Adding strictly correlated electrons to 6 sites of a diamond lattice

A finite lattice model has any number of electrons, at most one per site. With coordinates in units of 1/√3, the sites are A (0,1,0), B (2,3,0), C (3,0,1), D (1,2,1), E (2,1,2), F (1,0,3). The screened pair energy 100 exp(−r/2)/r is rounded to w = 61, 27, 20, 11 at squared distances r² = 1, 8/3, 11/3, 19/3. For 0 ≤ x ≤ 0.8 the mean occupations are ρ = A 0.4, B x, C 0.2 + x, D 0.9, E 0.9, F x. A plan is a mixture of configurations (lists of occupied sites) with these means, and V(x) is the least mean repulsion of any plan.

The pair energies are
   B  C  D  E  F
A 27 20 61 27 20
B    20 61 27 11
C       27 61 27
D          61 27
E             61

Lower bounds. For a potential u on the sites, let c be the least of repulsion minus summed u over the 64 configurations. Averaging over a plan gives V(x) ≥ c + Σ u_i ρ_i(x), a line of slope u_B + u_C + u_F. Each u below is optimal at the stated x, and a configuration that attains c is in brackets.
1. At x = 0, u = (88, 61, 88, 129, 129, 61) has c = 81 − 278 = −197 (ABE) and Σuρ = 285 + 210x, so V ≥ 88 + 210x.
2. At x = 0.8, u = (128, 119, 135, 210, 210, 135) has c = 301 − 727 = −426 (ABCDF) and Σuρ = 456.2 + 389x, so V ≥ 30.2 + 389x.
3. Lines 1 and 2 cross at x ≈ 0.32, where u = (108, 99, 108, 183, 183, 108) has c = 173 − 498 = −325 (ABEF) and Σuρ = 394.2 + 315x, so V ≥ 69.2 + 315x.
4. Lines 1 and 3 cross at x ≈ 0.18, where u = (88, 88, 88, 156, 156, 88) has c = 81 − 332 = −251 (ABE) and Σuρ = 333.6 + 264x, so V ≥ 82.6 + 264x.
5. Lines 2 and 3 cross at x ≈ 0.53, where u = (108, 108, 124, 183, 199, 115) has c = 182 − 539 = −357 (ABCE) and Σuρ = 411.8 + 347x, so V ≥ 54.8 + 347x.
6. Lines 3 and 4 cross at x ≈ 0.26, where u = (92, 92, 92, 160, 160, 92) has c = 173 − 436 = −263 (ABEF) and Σuρ = 343.2 + 276x, so V ≥ 80.2 + 276x.
7. Lines 2 and 5 cross at x ≈ 0.59, where u = (119, 119, 135, 201, 210, 126) has c = 301 − 709 = −408 (ABCEF) and Σuρ = 444.5 + 380x, so V ≥ 36.5 + 380x.
8. Lines 3 and 6 cross at x ≈ 0.28, where u = (99, 99, 99, 174, 174, 99) has c = 173 − 471 = −298 (ABEF) and Σuρ = 372.6 + 297x, so V ≥ 74.6 + 297x.
9. Lines 5 and 7 cross at x ≈ 0.55, where u = (112, 112, 128, 187, 203, 119) has c = 301 − 674 = −373 (ABCEF) and Σuρ = 421.4 + 359x, so V ≥ 48.4 + 359x.

Upper bounds. At both ends, and wherever the highest line changes, a plan attains it:
x = 0: 0.6 DE + 0.2 ADE + 0.1 ACD + 0.1 ACE costs 0.6·61 + 0.2·149 + 0.1·108 + 0.1·108 = 88.
Lines 1 and 4, x = 5.4/54 = 0.1: 0.3 ADE + 0.3 DE + 0.2 CDE + 0.1 ABE + 0.1 CDF costs 0.3·149 + 0.3·61 + 0.2·149 + 0.1·81 + 0.1·81 = 109.
Lines 4 and 6, x = 2.4/12 = 0.2: 0.3 ADE + 0.3 CDE + 0.1 ABE + 0.1 BDE + 0.1 CDF + 0.1 DEF costs 0.3·149 + 0.3·149 + 0.1·81 + 0.1·149 + 0.1·81 + 0.1·149 = 135.4.
Lines 6 and 8, x = 5.6/21 = 4/15: 11/30 CDE + 0.3 ADE + 0.1 ABEF + 0.1 BCDF + 1/15 BDE + 1/15 DEF costs (11/30)·149 + 0.3·149 + 0.1·173 + 0.1·173 + (1/15)·149 + (1/15)·149 = 153.8.
Lines 8 and 3, x = 5.4/18 = 0.3: 0.4 CDE + 0.3 ADE + 0.1 ABEF + 0.1 BCDF + 0.1 BDEF costs 0.4·149 + 0.3·149 + 0.1·173 + 0.1·173 + 0.1·248 = 163.7.
Lines 3 and 5, x = 14.4/32 = 0.45: 0.3 ACDE + 0.25 BDEF + 0.25 CDE + 0.1 ABEF + 0.1 BCDF costs 0.3·257 + 0.25·248 + 0.25·149 + 0.1·173 + 0.1·173 = 210.95.
Lines 5 and 9, x = 6.4/12 = 8/15: 0.3 ACDE + 4/15 BDEF + 1/6 CDEF + 0.1 ABCE + 0.1 BCDF + 1/15 BCDE costs 0.3·257 + (4/15)·248 + (1/6)·264 + 0.1·182 + 0.1·173 + (1/15)·257 = 3598/15.
Lines 9 and 7, x = 11.9/21 = 17/30: 0.3 ACDE + 7/30 BDEF + 2/15 BCDE + 2/15 CDEF + 0.1 ABCEF + 0.1 BCDF costs 0.3·257 + (7/30)·248 + (2/15)·257 + (2/15)·264 + 0.1·301 + 0.1·173 = 1511/6.
Lines 7 and 2, x = 6.3/9 = 0.7: 0.4 BCDEF + 0.3 ACDE + 0.1 ABCEF + 0.1 BCDF + 0.1 BDEF costs 0.4·383 + 0.3·257 + 0.1·301 + 0.1·173 + 0.1·248 = 302.5.
x = 0.8: 0.6 BCDEF + 0.2 ACDE + 0.1 ABCDF + 0.1 ABCEF costs 0.6·383 + 0.2·257 + 0.1·301 + 0.1·301 = 341.4.
Mixing neighbouring plans attains it in between, so V is exact throughout. Its greatest sag below its end-to-end chord is 19.59, and relative to that the largest gap was 77% with 2 lines, 22% with 3, 13% with 4, 5.3% with 5 or 6, 1.6% with 7 and 1.3% with 8.

At a kink two potentials are optimal, so their difference stops a combination of counts n from fluctuating:
x | slope | in every optimal plan
0.1 | 210 → 264 | n(BDEF) = 2
0.2 | 264 → 276 | n(ABCDEF) = 3
4/15 | 276 → 297 | 2n(DE) + n(ABCF) = 5
0.3 | 297 → 315 | n(ACDEF) = 3
0.45 | 315 → 347 | 16n(CE) + 9n(B) + 7n(F) = 32, and also n(BCE) = 2
8/15 | 347 → 359 | n(ABCDEF) = 4
17/30 | 359 → 380 | 2n(D) + n(ABCEF) = 5
0.7 | 380 → 389 | n(ADF) = 2
For any bias b between 210 and 264, V(x) − bx is least at x = 0.1. Of the slope's overall rise of 179, the kinks where the total number is sharp carry 12 at x = 0.2 (three electrons) and 12 at x = 8/15 (four electrons).